Two-sided bounds on the π ionization energies of cyclopentadienethione

Cyclopentadienethione, C₅H₄S, is the planar ring C(S)–CH–CH–CH–CH, numbered 1 to 5 in that order, with S6 on C1. The ring atoms lie on a circle in the yz plane, with z pointing from its centre to C1 and numbers increasing from +z towards +y, and outside bonds are radial. Its bonds, and their symmetric copies, are C1–C2 = 1.48, C2–C3 = 1.36, C3–C4 = 1.48, C1–S6 = 1.63 and C–H = 1.09 Å. Ĥ is the Coulomb Hamiltonian of 6 π electrons (44 more are frozen) in 6 orbitals: π₁² π₂² π₃² of Hartree–Fock (RHF) in cc-pVDZ, and the 3 virtual π combinations closest to the STO-3G space. Its rounded integrals define a finite-basis problem, not the continuum one. Energies are in eV, with totals counted from E(RHF) = −589.152 Eh. The Fock levels are π₁ −14.12 (23% on C1), π₂ −10.16 (51% on S6), π₃ −9.01 (33% each on C2 and C5), π₄ 1.83 (33% on S6), π₅ 8.98 (35% on C1) and π₆ 9.28 (33% each on C3 and C4). Percentages are uncertified weights of orbitals on atoms and, below, of vectors in excitations i → a of the RHF determinant (only the largest are listed).

ψ is the lowest of 95 ¹A₁ states (in C₂v). Bound the vertical ionization energies I₁ ≤ I₂ ≤ …, counted within each symmetry, to ²A₂ and ²B₁ states of C₅H₄S⁺ in the same orbitals, with trial spaces of up to n + 1 holes and n particles (1h, 2h1p, …) and sharp floors under higher levels. Bounds are rounded outwards. Widths are taken from the printed bounds; other table entries, intermediate steps and diagnostics use unrounded values.

As exceptions, the intervals for I + ε and comparisons between bounds come from the printed numbers. In the tables, the Ritz value θ₁ is an upper bound, and so is rounded up.

A converged Temple bound fixes ψ's energy at −2.0837. Counted from there, Ritz values θ_j are upper bounds on I_j. Let W be the Gram matrix of their residuals, with W₁₁ = σ₁². Let β_m be level m + 1, rounded down after an untimed diagonalization and proved by a Cholesky factorization, so that I_(m+1) ≥ β_m. If θ_m < β_m, the eigenvalues of the m×m matrix θ_j δ_jk − W_jk/√((β_m − θ_j)(β_m − θ_k)) are lower bounds on I₁ to I_m (Lehmann; Temple for m = 1).

²A₂ has 102 states, beginning with 85% π₃ hole, 80% π₂ π₃ → π₄, 23% π₂ π₃ → π₄ and 33% π₂ π₃ → π₄, and β₁ = 12.54, β₂ = 15.82 and β₃ = 16.14. The bare π₃ hole has θ = 9.009 + 2.084, and 24% of its variance is from 2h1p terms; its largest part is 15% π₂² π₃ → π₄². At 3h2p, θ₁ = 9.134, θ₂ = 12.951, W₁₁ = 2.858, W₂₂ = 10.00 and |W₁₂| = 0.2823. Temple gives I₁ ≥ 9.134 − 2.858/(12.54 − 9.134) ≈ 8.29. For m = 2 the diagonal is 9.134 − 2.858/6.686 = 8.71 and 12.951 − 10.00/2.869 = 9.47, and the coupling 0.2823/√(6.686×2.869) = 0.0645, so I₁ ≥ 8.70 and I₂ ≥ 9.47.
space | size | ms | θ₁ | σ₁ | I₁ ≥ (m = 1) | I₁ ≥ (m = 2) | I₁ ≥ (m = 3) | I₂ without β₁
1h | 1 | 0.4 | 11.10 | 5.62 | −10.75 | – | – | –
2h1p | 14 | 0.5 | 10.29 | 4.78 | 0.13 | 3.84 | – | [6.15, 13.67]
3h2p | 51 | 0.7 | 9.14 | 1.69 | 8.29 | 8.70 | −617 | [9.47, 12.96]
4h3p | 88 | 0.9 | 9.08 | 1.08 | 8.73 | 8.90 | 8.85 | [12.462, 12.552]
5h4p | 101 | 1 | 9.0451 | 0.0183 | 9.0449 | 9.0450 | 9.0450 | [12.5367, 12.5450]
At 4h3p, m = 2 is 1.9 times as tight as Temple. At 3h2p, m = 3 is 740 times looser than Temple.

²B₁ has 108 states, beginning with 88% π₂ hole, 40% π₁ hole, 36% π₃² → π₄ and 58% π₂² → π₄, and β₁ = 12.83, β₂ = 13.95 and β₃ = 16.27. The bare π₂ hole has θ = 10.162 + 2.084, and 19% of its variance is from 2h1p terms; its largest part is 16% π₁ π₂ π₃ → π₄ π₆. At 3h2p, Temple gives I₁ ≥ 10.487 − 1.767²/(12.83 − 10.487) ≈ 9.15.
space | size | ms | θ₁ | σ₁ | I₁ ≥ (m = 1) | I₁ ≥ (m = 2) | I₁ ≥ (m = 3) | I₂ without β₁
1h | 2 | 0.4 | 12.25 | 5.79 | −45.21 | – | – | ≤ 16.21
2h1p | 16 | 0.4 | 11.68 | 5.06 | −10.49 | – | −20.37 | [4.76, 14.13]
3h2p | 54 | 0.7 | 10.49 | 1.77 | 9.15 | 4.10 | 9.86 | [10.11, 13.16]
4h3p | 92 | 0.9 | 10.43 | 1.15 | 9.88 | 10.05 | 10.19 | [12.57, 12.86]
5h4p | 106 | 1 | 10.3944 | 0.0287 | 10.3940 | 10.3941 | 10.3942 | [12.820, 12.833]
At 4h3p, m = 3 is 2.3 times as tight as Temple. At 3h2p, m = 2 is 4.8 times looser than Temple.

The best bounds, including those from β, compare with Koopmans' theorem (ε is the Fock level, as rounded) as follows, for the distinct tabulated levels enclosed to within 2 eV:
state | largest part | I | width/I | Koopmans' −ε | I + ε
1 ²A₂ | 85% π₃ hole | [9.0450, 9.0451] | 0.0011% | 9.01 | [0.0350, 0.0351]
1 ²B₁ | 88% π₂ hole | [10.3942, 10.3944] | 0.0019% | 10.16 | [0.2342, 0.2344]
2 ²A₂ | 80% π₂ π₃ → π₄ | [12.54, 12.5450] | 0.040% | – | –
2 ²B₁ | 40% π₁ hole | [12.83, 12.833] | 0.023% | – | –